Coupled SiH₃ and SiD₃ tops in trisilane

In trisilane (SMILES [SiH3][SiH2][SiH3]), top 1 is a SiH₃ on Si and top 2 a SiD₃ on Si. Let φᵢ be top i's angle from the potential's minimum, right-handed about the bond that points out to it. With pᵢ = −i∂/∂φᵢ, yᵢ = 1 − cos 3φᵢ and sᵢ = sin 3φᵢ, the model on the torus is, in cm⁻¹,

H = 3.09p₁² + 1.69p₂² − 0.44p₁p₂ + 174y₁ + 174y₂ + 22y₁y₂ − 21s₁s₂.

The potential was fitted to MP2/def2-TZVP energies of relaxed structures (rms error 2 cm⁻¹), and the kinetic terms come from the moments of inertia; the rounded numbers define H. Each pᵢ is conserved modulo 3. Let E(σ₁,σ₂) be the lowest level with pᵢ ≡ σᵢ, and bound E(0,0), E(1,0), E(0,1), E(1,1) and E(1,−1) well enough to order them. All claims are about this model, not about experiment.

Bounds, including derived ones and the separated tops' levels, are rounded outwards (lower ones down, upper ones up), unless marked ≈. The percentage comes from the printed numbers.

First separate the tops, using −0.44p₁p₂ ≥ −0.22(p₁² + p₂²), 22y₁y₂ ≥ 0 and −21s₁s₂ ≥ −10.5(s₁² + s₂²). Then H ≥ h₁ + h₂, with h₁ = 2.87p₁² + 174y₁ − 10.5s₁² and h₂ = 1.47p₂² + 174y₂ − 10.5s₂². Plane waves with a bounded tail give their two lowest levels from below: h₁ has 43.371 and 127.61 for σ = 0, and 43.372 and 127.593 for σ = ±1; h₂ has 31.279 and 92.648 for σ = 0, and 31.279 and 92.647 for σ = ±1. The sum of the two tops' lowest levels bounds a sector's lowest level. The smaller sum with one top excited, β, bounds its next level.

sector | separable bound | β
(0,0) | 74.65 | 136.019
(1,0) | 74.651 | 136.02
(0,1) | 74.65 | 136.018
(1,1) | 74.651 | 136.019
(1,−1) | 74.651 | 136.019

Against the upper bound E(0,0) ≤ 83.1001992 found below, this is 8.45 too low (10% of E(0,0), in 400 ms), whereas the product state closest to the last Ritz vector below gives E(0,0) ≤ 83.1029, 0.0027 higher. Switching on one coupling at a time (uncertified), −0.44p₁p₂ moves the level by −0.091 and leaves a slack of 3.9; 22y₁y₂ moves the level by 0.32 and leaves a slack of 0.32; −21s₁s₂ moves the level by −0.11 and leaves a slack of 4.2.

In waves with pᵢ = σᵢ + 3kᵢ, the diagonal is the kinetic energy plus 370, and the elements for a step in (p₁, p₂) are −98 for ±(3, 0), −98 for ±(0, 3), 10.75 for ±(3, 3) and 0.25 for ±(3, −3). Keep |kᵢ| ≤ M. The Ritz vector's mean and variance, evaluated exactly, go into Temple's inequality with β. In the table it first beats the separable bound at M = 3, where it is 83.454 − 132.26/(136.019 − 83.454) ≈ 80.94 for E(0,0). Differences between sectors are taken before the levels' bounds are rounded.

M | E(0,0) | E(1,0) − E(0,0) | E(0,1) − E(0,0) | E(1,1) − E(1,−1) | time
1 | [−516, 125] | [−778, 642] | [−723, 641] | [−882, 933] | 8 ms
2 | [61, 89] | [−29, 28] | [−28, 28] | [−31, 32] | 20 ms
3 | [80.9, 83.5] | [−2.9, 2.6] | [−3.0, 2.7] | [−3.4, 3.4] | 40 ms
4 | [82.98, 83.12] | [−0.15, 0.14] | [−0.19, 0.15] | [−0.22, 0.22] | 60 ms
5 | [83.0966, 83.1006] | [−0.0037, 0.0045] | [−0.007, 0.005] | [−0.008, 0.008] | 90 ms
6 | [83.100138, 83.100204] | [0.00047, 0.00061] | [−0.00014, 0.00008] | [−0.00015, 0.00015] | 100 ms
7 | [83.1001985, 83.1001992] | [0.0005417, 0.0005431] | [1.3×10⁻⁶, 3.8×10⁻⁶] | [−1.7×10⁻⁶, 1.7×10⁻⁶] | 100 ms
8 | [83.1001991, 83.1001992] | [0.00054239, 0.00054241] | [2.985×10⁻⁶, 3.002×10⁻⁶] | [−1.3×10⁻⁸, 1.3×10⁻⁸] | 200 ms
9 | [83.1001991, 83.1001992] | [0.00054240, 0.00054241] | [2.9968×10⁻⁶, 2.9969×10⁻⁶] | [−1.4×10⁻¹⁰, −0.2×10⁻¹⁰] | 300 ms
10 | [83.1001991, 83.1001992] | [0.00054240, 0.00054241] | [2.9968×10⁻⁶, 2.9969×10⁻⁶] | [−7.841×10⁻¹¹, −7.803×10⁻¹¹] | 400 ms
11 | [83.1001991, 83.1001992] | [0.00054240, 0.00054241] | [2.9968×10⁻⁶, 2.9969×10⁻⁶] | [−7.8221×10⁻¹¹, −7.8220×10⁻¹¹] | 500 ms

The sign of E(1,0) − E(0,0) is fixed at M = 6, the sign of E(0,1) − E(0,0) is fixed at M = 7 and the sign of E(1,1) − E(1,−1) is fixed at M = 9. The last row's bounds also put E(1,0) − E(0,1) in [0.00053940, 0.00053941] and E(1,1) − E(1,0) in [2.9968×10⁻⁶, 2.9969×10⁻⁶], so the order in trisilane is E(0,0) < E(0,1) < E(1,0) < E(1,1) < E(1,−1). The splitting E(1,0) − E(0,0) is 16.260 to 16.262 MHz. For independent tops the splittings would add; here the mean of E(1,±1) departs from that by an amount in [6.44×10⁻¹², 6.46×10⁻¹²]. Alone, and uncertified, −0.44p₁p₂ would make E(1,1) − E(1,−1) equal to −1.4×10⁻¹⁰, and −21s₁s₂ to 2.9×10⁻¹³.

Gaps and ratios use the printed bounds unless stated. Intermediate decimals and uncertified values are each rounded from full precision. The conclusions use the row M = 11.